Ground-state conditions that use the Hamiltonian: one Si=N bond and one Si–C σ bond of the molecule C[Si](=N)N with its Si–N3 bond stretched to 1.85 Å

The molecule CH₆N₂Si (SMILES C[Si](=N)N, with its heavy atoms numbered from the left), with its Si–N3 bond stretched from 1.61 to 1.85 Å. Bond lengths in Å: C–Si 1.88. We keep 6 electrons in 6 localized RHF/cc-pVDZ orbitals, and freeze the other 34. Filled in the mean field: 1 = σ(C–Si), 2 = σ(Si–N3), 3 = π(Si–N3). Empty: 4 = π*(Si–N3), 5 = σ*(Si–N3), 6 = σ*(C–Si).

H = Σ h_pq E_pq + ½ Σ (pq|rs)(E_pq E_rs − δ_qr E_ps), where E_pq = a_p†a_q + b_p†b_q, and a and b annihilate up and down electrons. Our bounds are for this finite model, defined by these rounded integrals, with h_pq = h_qp, (pq|rs) = (qp|rs) = (rs|pq) and all others zero. Repulsion integrals under 6 were replaced by their mean field. All energies are in millihartree.
h11 = −2183, h22 = −2623, h33 = −2149, h44 = −1683, h55 = −1914, h66 = −1439, h12 = −68, h15 = −74, h16 = 78, h25 = 215, h26 = 13, h34 = 158, h56 = 82
(11|11) = 603, (11|22) = 258, (11|33) = 219, (11|44) = 299, (11|55) = 262, (11|66) = 491, (22|22) = 599, (22|33) = 470, (22|44) = 356, (22|55) = 520, (22|66) = 277, (33|33) = 504, (33|44) = 332, (33|55) = 442, (33|66) = 230, (44|44) = 349, (44|55) = 353, (44|66) = 305, (55|55) = 496, (55|66) = 279, (66|66) = 448
(14|14) = 16, (15|15) = 10, (16|16) = 106, (23|23) = 48, (24|24) = 19, (25|25) = 134, (26|26) = 12, (34|34) = 84, (35|35) = 24, (45|45) = 31, (46|46) = 24, (56|56) = 14
(11|15) = −29, (11|16) = 59, (11|25) = 37, (11|26) = −32, (11|34) = 40, (11|56) = −34, (22|15) = 31, (22|16) = −41, (22|25) = −83, (22|26) = 21, (22|34) = −60, (22|56) = 12, (33|15) = 26, (33|16) = −27, (33|25) = −106, (33|26) = 9, (33|34) = −113, (33|56) = 6, (44|12) = 7, (44|15) = 13, (44|16) = −43, (55|15) = 26, (55|16) = −37, (55|25) = −85, (55|26) = 14, (55|34) = −62, (55|56) = 11, (66|15) = −19, (66|16) = 40, (66|25) = 38, (66|26) = −20, (66|34) = 37, (66|56) = −22
(12|16) = −12, (12|25) = 12, (12|34) = 9, (13|14) = 6, (13|46) = −7, (14|23) = 10, (14|24) = 10, (14|35) = 6, (14|36) = −6, (14|45) = 13, (14|46) = −18, (15|16) = −18, (15|25) = −8, (15|34) = −6, (16|25) = −10, (16|34) = −9, (16|56) = −12, (23|35) = −7, (23|45) = 31, (23|46) = −8, (24|35) = 19, (24|45) = 14, (24|46) = −11, (25|34) = 83, (26|56) = 11, (35|46) = −7, (36|46) = 8, (45|46) = −13

We want to raise a lower bound on the energy E of the lowest singlet by using that it is an eigenstate, and not just any state. The variational 2-RDM (two-electron reduced density matrix) lower bound, or bootstrap, is a semidefinite program. Its unknowns are the one- and two-body moments (expectation values), and it minimizes ⟨H⟩ under conditions that the true state meets. The moments that it finds, the minimizer, need not be those of any state. They can be taken real, and averaged over spin rotations and the changes of orbitals' signs that leave H unchanged. They obey the sum rules ⟨N⟩ = 6, ⟨E_pq N⟩ = 6⟨E_pq⟩ and ⟨S²⟩ = 0, with ⟨b_p†a_q S₊⟩ = 0 since S₊ = Σ a_p†b_p annihilates a singlet. The usual conditions are ⟨O†O⟩ ≥ 0 for every O that removes two electrons (the P condition), adds two (Q) or moves one (G), and each splits into a singlet and a triplet block by the spin of O. We first tried the removal, attachment and spin-flip conditions below on top of P, Q and G, with thresholds just under the exact ones, but together they closed under 1% of the gap. So, to give them more to do, we start with P and Q alone. At each step we try further conditions, going on to larger ones, up to a limit, if none gains much. We shortlist them by their results, and from that list keep the cheapest that gains at least two thirds as much as the best.

For orbital 1, say, n1 = E11, m1 = 2 − n1, S1 is its spin, and z1, s1 and d1 project on zero, single and double occupation. A configuration lists the number of electrons in each orbital. The upper bound comes from a trial state, here the lowest singlet eigenvector, at −8568.152. Its main configurations, with their weights rounded down, are 222000 93.2%, 211110 1.8%, 220200 1.7%, 221100 1.2%, 202020 0.81%, 022002 0.54%. Numbers are computed in floating point unless they are called proved. Proved bounds are rounded outwards. Unproved energies and gains can be off by 1 in their last digit, as we round them so that they add up. Working uses the printed numbers, an expectation value given without working uses the unrounded moments, and a 0 may be a small number rounded.

Erdahl's T1 condition is ⟨O†O + OO†⟩ ≥ 0 for any sum O of products of three annihilators. The three-body terms cancel.
If O takes the state into sectors whose energies are all at least E + Δ, then ⟨O†[H, O]⟩ ≥ Δ⟨O†O⟩. With O a combination of single annihilators (removal) or creators (attachment), this is a matrix condition on the two-body moments, as in the extended Koopmans theorem. For spin flips, O is a combination of the a_p†b_q, and we add the same inequality for O†, which cancels the three-body terms.

We need proved thresholds Δ. The trial state proves E ≤ −8568.152, and P, Q, G and all of T1 prove these bounds on the neighbouring sectors, all rounded outwards.
Removing an electron gives a doublet, at least −8274.186. So removal energies are at least −8274.186 − (−8568.152) ≥ 293.
Adding an electron gives a doublet, at least −8382.123. So attachment energies are at least −8382.123 − (−8568.152) ≥ 186.
Flipping a spin gives a triplet, at least −8412.361. So spin-flip energies are at least −8412.361 − (−8568.152) ≥ 155.

Step 1. P and Q give −8696.914, which leaves a gap of 128.762. We show a few of the moments, rounded, in units of 10⁻³. We mostly pick ones that differ a lot from the trial state's, or that a test below depends on.
moment | meaning | trial state | minimizer
m2n4 | holes in σ(Si–N3) times electrons in π*(Si–N3) | 22 | 331
m3n5 | holes in π(Si–N3) times electrons in σ*(Si–N3) | 26 | 357
n4n5 | electrons in π*(Si–N3) times electrons in σ*(Si–N3) | 22 | 333
E43² | a pair from π(Si–N3) to π*(Si–N3) | −259 | −483
E52² | a pair from σ(Si–N3) to σ*(Si–N3) | −181 | −529
E43m3 | an electron from π(Si–N3) to π*(Si–N3), times holes in π(Si–N3) | −26 | −109
E52E43 | electrons from σ(Si–N3) to σ*(Si–N3) and from π(Si–N3) to π*(Si–N3) | −239 | −1031
Against the trial state, the minimizer changes the terms of H that move no electrons by +146.84. Among the others, it saves most on moving two electrons from σ(Si–N3) and π(Si–N3) to π*(Si–N3) and σ*(Si–N3) (−114.30), then a pair from σ(Si–N3) to σ*(Si–N3) (−46.67).
With K = n4 + n5 + n6 electrons excited, ⟨K(K − 1)⟩/⟨K⟩ would be 1 for double excitations alone. It is 0.96 in the trial state and 2.75 in the minimizer, whose excitations come in larger bunches.

The largest Δ at which each condition holds in the trial state is 304 for removal, 195 for attachment and 160 for spin flips, and in the minimizer 307, 248 and 110. That leaves out the eigenvectors of the right-hand side's matrix with eigenvalues under 0.0001.

At each step we search separately for broken removal, attachment and spin-flip inequalities, and reserve up to two numbered tests for them in this step, and up to one in each later step, even if other kinds of test promise more. To find the other numbered tests, we scan thousands of simple inequalities at the minimizer, and pick a few that it breaks, favouring short ones with a large estimated gain. For contrast, we sometimes add one that it meets.

(1) This tests the energy of flipping a spin in π(Si–N3) and π*(Si–N3), with O = −a3†b3 + a3†b4 + a4†b3. We write out the commutator's largest terms, with the moments as plain numbers, and add the others last.
⟨[O†, [H, O]]⟩ = ⟨480 + 298 E43 − 223 n4 − 181 m3 + 76 E43² − (226/3) E42E53 − (83/3) E52E43 + …⟩ = 480 + 298(0.2698) − 223(0.2226) − 181(0.2226) + 76(−0.483) − (226/3)(0.4768) − (83/3)(−1.0308) + (−5.49) ≈ 420.87
⟨O†O + OO†⟩ = ⟨2 − n4 − 2 z3 + m3n4 + (4/3) S3·S4 + 2 E43 − 4 E43m3 − 2 E43²⟩ = 3.8176
With Δ = 155, ⟨[O†, [H, O]]⟩ − Δ⟨O†O + OO†⟩ = 420.87 − 155(3.8176) ≈ −170.86, which is impossible. The trial state gives 27.21.

T2 is like T1, but for products of a creator followed by two annihilators. T2′ extends T2 by letting each of its two squares add its own single annihilators, on any of the same orbitals, to O.
(2) This tests the amplitude for moving two electrons from σ(Si–N3) and π(Si–N3) to π*(Si–N3) and σ*(Si–N3) with the T2′ operators u = a2E25, v = E34a2 and w = E43a2, writing (u,v) for ⟨u†v + vu†⟩.
(u,u) = ⟨m2 − z2 − 2 S2·S5⟩ = 167 − 78 − 2(−3) = 95
(v,v) = ⟨m2 − ½ m2m3 − ½ m2n4 + ½ m3n4 − 2 S3·S4⟩ = 167 − ½(305) − ½(331) + ½(307) − 2(−50) = 102.5
(w,w) = ⟨2 − m2 − m3 − n4 + ½ m2m3 + ½ m2n4 + ½ m3n4 − 2 S3·S4⟩ = 2000 − 167 − 223 − 223 + ½(305) + ½(331) + ½(307) − 2(−50) = 1958.5
(u,v) = ⟨E52E34⟩ = 9
(u,w) = ⟨E52E43⟩ = −1031
(v,w) = ⟨E43²⟩ = −483
For O = 2u + v + w, (O,O) = 4(95) + 102.5 + 1958.5 + 4(9) + 4(−1031) + 2(−483) = −2613, which is impossible. The trial state gives 980.

Braces limit O to some orbitals. Three sets in braces give the orbitals for each of O's three factors.
A condition's cost is its number of Lagrange multipliers: one for an equation or inequality, and r(r + 1)/2 for each spin block with r rows, which makes 2034 for P, Q and G. Its least eigenvalue is that of its matrix at the current minimizer, in the moments' units, with a row for each distinct product of operators. Its gain is the rise in the bound when we add it and solve again.
To search for good orbitals for a type of condition, we estimate the gains of many choices, solve with up to three of the most promising, and list the best. Other candidates may just take the orbitals of a numbered test. In all we solve with 12 conditions, and list 9.
condition | cost | least eigenvalue | gain
(1) alone | 1 | – | 18.106
(2) with any coefficients | 6 | −438 | 44.388
removal energies ≥ 293 | 21 | – | 0.000
attachment energies ≥ 186 | 21 | – | 0.000
T2′ on {1,2} | 81 | −28 | 1.133
T2 on {2,4}†{2,5}{3,5} | 126 | −182 | 40.573
triplet G | 666 | −27 | 4.424
singlet G | 666 | −502 | 120.400
spin-flip energies ≥ 155 | 666 | – | 26.526
We keep singlet G, and the gap falls to 8.362.

Step 2. The unit is now 10⁻⁴.
moment | meaning | trial state | minimizer
z2 | σ(Si–N3) empty | 88 | 137
m1m3 | holes in σ(C–Si) times holes in π(Si–N3) | 26 | 284
m1n4 | holes in σ(C–Si) times electrons in π*(Si–N3) | 31 | 364
S2·S3 | spin correlation of σ(Si–N3) and π(Si–N3) | −73 | −120
E52² | a pair from σ(Si–N3) to σ*(Si–N3) | −1806 | −2272
⟨K(K − 1)⟩/⟨K⟩ is 1.71, against 0.96 in the trial state.

(3) An orbital that is empty or doubly occupied acts as a spin ½ (Anderson's pseudospin), which adding a pair flips. W = ¼[(n1 − 1)(n2 − 1) + (E12² + E21²)] is a product of the pseudospins of σ(C–Si) and σ(Si–N3). It is ¼ or −¾ if neither is singly occupied, and otherwise 0. So W ≤ ¼(1 − s2).
⟨¼(1 − s2) − W⟩ = ⟨¼ m1 + ½ z2 − ¼ m1m2 − ½ E21²⟩ = ¼(210) + ½(137) − ¼(214) − ½(66) = 34.5, so it holds. The trial state gives 67.

(4) The spin of σ(Si–N3) can't pair fully with π(Si–N3) and σ*(Si–N3) at once. They have spin j ≤ 1, and its product with a spin ½ is at least −(j + 1)/2. So S2·(S3 + S5) ≥ −s2.
⟨s2 + S2·S3 + S2·S5⟩ = 138 + (−120) + (−120) = −102, which is impossible. The trial state gives 9.1.

The stability condition is ⟨[O†, [H, O]]⟩ ≥ 0 for every combination O of the E_pq, which keeps N and S and so can't lower the energy.
We solve with 15 conditions, and list 11.
condition | cost | least eigenvalue | gain
(4) alone | 1 | – | 0.810
(2) with any coefficients | 6 | 155 | 0.000
removal energies ≥ 293 | 21 | – | 0.000
attachment energies ≥ 186 | 21 | – | 0.000
(3) for every choice of orbitals | 30 | – | 0.000
(4) for every choice of orbitals | 60 | – | 0.913
T2′ on {1,2} | 81 | −63 | 0.386
T2 on {2,5}†{2,5}{3,4} | 172 | −88 | 2.077
triplet G | 666 | −147 | 3.709
stability condition | 666 | – | 0.000
spin-flip energies ≥ 155 | 666 | – | 0.013
The last addition has cut the gain of (2) with any coefficients from 44.388 to 0.000. We keep triplet G, and the gap falls to 4.653.

Step 3.
moment | meaning | trial state | minimizer
m1m3 | holes in σ(C–Si) times holes in π(Si–N3) | 26 | 188
m1n4 | holes in σ(C–Si) times electrons in π*(Si–N3) | 31 | 236
m1n6 | holes in σ(C–Si) times electrons in σ*(C–Si) | 252 | 309
E52² | a pair from σ(Si–N3) to σ*(Si–N3) | −1806 | −1926
E52E43 | electrons from σ(Si–N3) to σ*(Si–N3) and from π(Si–N3) to π*(Si–N3) | −2392 | −2537
⟨K(K − 1)⟩/⟨K⟩ is 1.36, against 0.96 in the trial state.

(5) An odd number of electrons in σ(C–Si), π(Si–N3) and σ*(C–Si) leaves a net spin. With Y = m1 − m3 − n6 + 1 and T = S1 − S3 − S6, Y + 2Tz is odd, so its square is at least 1, and averaging over rotations gives 3Y² + 4T² ≥ 3.
⟨Y²⟩ = ⟨1 + 3 m1 − m3 − n6 + 2 z1 + 2 z3 + 2 d6 − 2 m1m3 − 2 m1n6 + 2 m3n6⟩ = 10000 + 3(182) − 819 − 159 + 2(84) + 2(233) + 2(74) − 2(188) − 2(309) + 2(59) = 9474
⟨T²⟩ = ⟨¾ s1 + ¾ s3 + ¾ s6 − 2 S1·S3 − 2 S1·S6 + 2 S3·S6⟩ = ¾(14) + ¾(353) + ¾(11) − 2(−1) − 2(1) + 2(−12) = 259.5
⟨3Y² + 4T² − 3⟩ = 3(9474) + 4(259.5) − 30000 = −540, which is impossible. The trial state gives 246. Mixing in 540/786 ≈ 69% of the trial state would repair it, so alone it can close at most that much of the gap.

We can ask that a few orbitals have a positive reduced density matrix, with only the electron numbers and spins that the other orbitals can complete. Its higher moments are new unknowns, shared with any other condition on those orbitals. A density matrix has a row for each allowed state. Higher moments are chosen to make the least eigenvalue as large as possible, even where kept conditions share them.
We solve with 19 conditions, and list 11.
condition | cost | least eigenvalue | gain
(5) alone | 1 | – | 0.189
removal energies ≥ 293 | 21 | – | 0.000
attachment energies ≥ 186 | 21 | – | 0.000
T2′ on {1,2} | 81 | −8.2 | 0.011
(5) for every choice of orbitals | 120 | – | 0.223
T2 on {2,5}†{2,5}{3,4} | 172 | −17 | 0.326
T2 on {1,2,3}†{1}{4,5,6} | 216 | −24 | 0.519
T1 on {2,3,4,5} | 220 | −44 | 0.975
density matrices of {1,2,6}, {1,3,6} and {2,4,5} | 315 | −2.6 | 0.912
T2 on {3,4}†{1,2,6}{1,5,6} | 484 | −43 | 1.074
spin-flip energies ≥ 155 | 666 | – | 0.000
We keep T1 on {2,3,4,5}, and the gap falls to 3.678.

Step 4.
moment | meaning | trial state | minimizer
z1 | σ(C–Si) empty | 66 | 83
m1m3 | holes in σ(C–Si) times holes in π(Si–N3) | 26 | 191
m1n4 | holes in σ(C–Si) times electrons in π*(Si–N3) | 31 | 221
E41E42 | electrons from σ(C–Si) to π*(Si–N3) and from σ(Si–N3) to π*(Si–N3) | −151 | −485
E52E43 | electrons from σ(Si–N3) to σ*(Si–N3) and from π(Si–N3) to π*(Si–N3) | −2392 | −2486
Against the trial state, the minimizer changes the terms of H that move no electrons by +6.26. Among the others, it saves most on moving two electrons from σ(Si–N3) and π(Si–N3) to π*(Si–N3) and σ*(Si–N3) (−1.57), then a pair from σ(Si–N3) to σ*(Si–N3) (−1.57), then a pair from π(Si–N3) to π*(Si–N3) (−1.03).
⟨K(K − 1)⟩/⟨K⟩ is 1.34, against 0.96 in the trial state.

(6) Let T = S1 + S5 + S6, the spin of σ(C–Si), σ*(Si–N3) and σ*(C–Si), and X = s5 − s1 − s6. If just 5 is singly occupied, X = 1 and a spin is left over, so T² ≥ ¾. Otherwise X ≤ 0. So T² ≥ ¾X.
⟨T² − ¾X⟩ = ⟨(3/2) s1 + (3/2) s6 + 2 S1·S5 + 2 S1·S6 + 2 S5·S6⟩ = (3/2)(19) + (3/2)(10) + 2(−14) + 2(0) + 2(−2) = 11.5, so it holds. The trial state gives 27.6.

(7) This tests the amplitude for moving two electrons from σ(C–Si) and σ(Si–N3) to π*(Si–N3) with the T2′ operators u = a1E12, v = m1a2, w = n5a1 and x = E14a4.
(u,u) = ⟨m1 − z1 − 2 S1·S2⟩ = 91
(v,v) = ⟨m1 + 2 z1⟩ = 350
(w,w) = ⟨n5 + 2 d5⟩ = 669
(x,x) = ⟨1 − ½ m1 − n4 + d4 + ½ m1n4⟩ = 9463
(u,v) = ⟨½ m1 + z1⟩ = 175
(u,w) = ⟨E21n5⟩ = 98
(u,x) = ⟨½ E41E42⟩ = −243
(v,w) = ⟨½ E21n5⟩ = 49
(v,x) = ⟨−½ E41E42⟩ = 243
(w,x) = 0
For O = 20u − 10v − 2w + x, (O,O) = 400(91) + 100(350) + 4(669) + 9463 − 400(175) − 80(98) + 40(−243) + 40(49) − 20(243) − 4(0) = −6921, which is impossible. The trial state gives 11107.

Doublet or quartet limits O to that spin.
We solve with 22 conditions, and list 11.
condition | cost | least eigenvalue | gain
(7) with any coefficients | 10 | −15 | 0.035
removal energies ≥ 293 | 21 | – | 0.000
attachment energies ≥ 186 | 21 | – | 0.000
T2′ on {1,2} | 81 | −5.9 | 0.008
density matrix of {1,5,6} | 105 | −0.71 | 0.157
T2 on {1,5,6}†{1,5}{3,4} | 378 | −30 | 0.433
T2′ on {1,2,6} | 606 | −13 | 0.182
spin-flip energies ≥ 155 | 666 | – | 0.000
T1 on {1,2,4,5,6} | 875 | −21 | 0.958
T2 on {1,3,4,6}†{1,6}{3,5,6} | 1200 | −20 | 0.643
quartet T2 on {1,2,3,4,6}†{1,3,4,5}{2,3,4,5} | 1275 | −30 | 1.403
We keep T1 on {1,2,4,5,6}, and the gap falls to 2.720.

Step 5.
moment | meaning | trial state | minimizer
z1 | σ(C–Si) empty | 66 | 78
m1m3 | holes in σ(C–Si) times holes in π(Si–N3) | 26 | 211
m3n6 | holes in π(Si–N3) times electrons in σ*(C–Si) | 15 | 190
S1·S3 | spin correlation of σ(C–Si) and π(Si–N3) | −1 | 6
E52E43 | electrons from σ(Si–N3) to σ*(Si–N3) and from π(Si–N3) to π*(Si–N3) | −2392 | −2482
⟨K(K − 1)⟩/⟨K⟩ is 1.36, against 0.96 in the trial state.

(8) This tests the amplitude for moving two electrons from σ(C–Si) and π*(Si–N3) to π(Si–N3) and σ*(C–Si) with the T2′ operators u = a1E13, v = m1a3, w = E64a1 and x = E13a5.
(u,u) = ⟨m1 − z1 − 2 S1·S3⟩ = 81
(v,v) = ⟨m1 + 2 z1⟩ = 327
(w,w) = ⟨n4 − ½ m1n4 + ½ m1n6 − ½ n4n6 − 2 S4·S6⟩ = 726
(x,x) = ⟨m3 − ½ m1m3 + ½ m1n5 − ½ m3n5 − 2 S1·S3⟩ = 565
(u,v) = ⟨½ m1 + z1⟩ = 164
(u,w) = ⟨E31E64⟩ = 154
(u,x) = ⟨½ E51m1 − ½ E51m3⟩ = −70
(v,w) = ⟨½ E31E64⟩ = 77
(v,x) = ⟨−½ E51m1 − ½ E53E31⟩ = −44
(w,x) = 0
For O = 13u − 6v − 2w + x, (O,O) = 169(81) + 36(327) + 4(726) + 565 − 156(164) − 52(154) + 26(−70) + 24(77) − 12(−44) − 4(0) = −4106, which is impossible. The trial state gives 2134.

We solve with 15 conditions, and list 10.
condition | cost | least eigenvalue | gain
removal energies ≥ 293 | 21 | – | 0.000
attachment energies ≥ 186 | 21 | – | 0.000
T2 on {1,5}†{3,4}{1,5,6} | 378 | −26 | 0.358
T2′ on {1,6}†{1,5}{3,4} | 387 | −24 | 0.218
T2′ on {1,2,6} | 606 | −5.0 | 0.045
spin-flip energies ≥ 155 | 666 | – | 0.000
density matrix of {1,3,4,5} | 860 | −0.76 | 0.428
quartet T2 on {1,2,3,4,6}†{1,3,4,5}{2,3,4,5} | 1275 | −24 | 0.839
all of T1 | 2695 | −37 | 1.410
T2 on {1,2,3,4,5}†{1,3}{3,4,5,6} | 3480 | −27 | 0.440
We keep all of T1, and the gap falls to 1.310.

How much does the threshold matter? The least spin-flip energy, from the sectors' lowest eigenvalues, is 159.2. We impose the spin-flip condition with several thresholds, valid or not.
Δ | bound at the start | with our other additions
105 | −8696.912 | −8569.462
155 | −8670.388 | −8569.462
165 | −8663.890 | −8569.363
210 | −8637.182 | over 100 above the trial state
260 | over 100 above the trial state | over 100 above the trial state
From Δ = 210 on, a result lies above the trial state's −8568.152. So a threshold that is only guessed can give a false bound.

Our five additions cost 5122. Leaving out each addition in turn would lose 18.064, 0.264, 0.000, 0.000 and 1.410. So T1 on {1,2,4,5,6}, for one, could now be dropped. For comparison, P, Q and G leave 4.653 alone, or 0.225 with all of T2′.

For the conditions that we kept, the Lagrange multipliers write H as a constant plus terms with nonnegative expectation values (a sum-of-squares certificate, too long to print). Rounding them and the trial state, checking in exact arithmetic and rounding the result outwards proves −8569.463 ≤ E ≤ −8568.152.
Evaluating the certificate in the trial state shows where the remaining gap is, rounded so as to add up: 0.085 in P, 0.037 in Q, 0.680 in singlet G, 0.115 in triplet G and 0.393 in all of T1. The other conditions have under 0.001 each.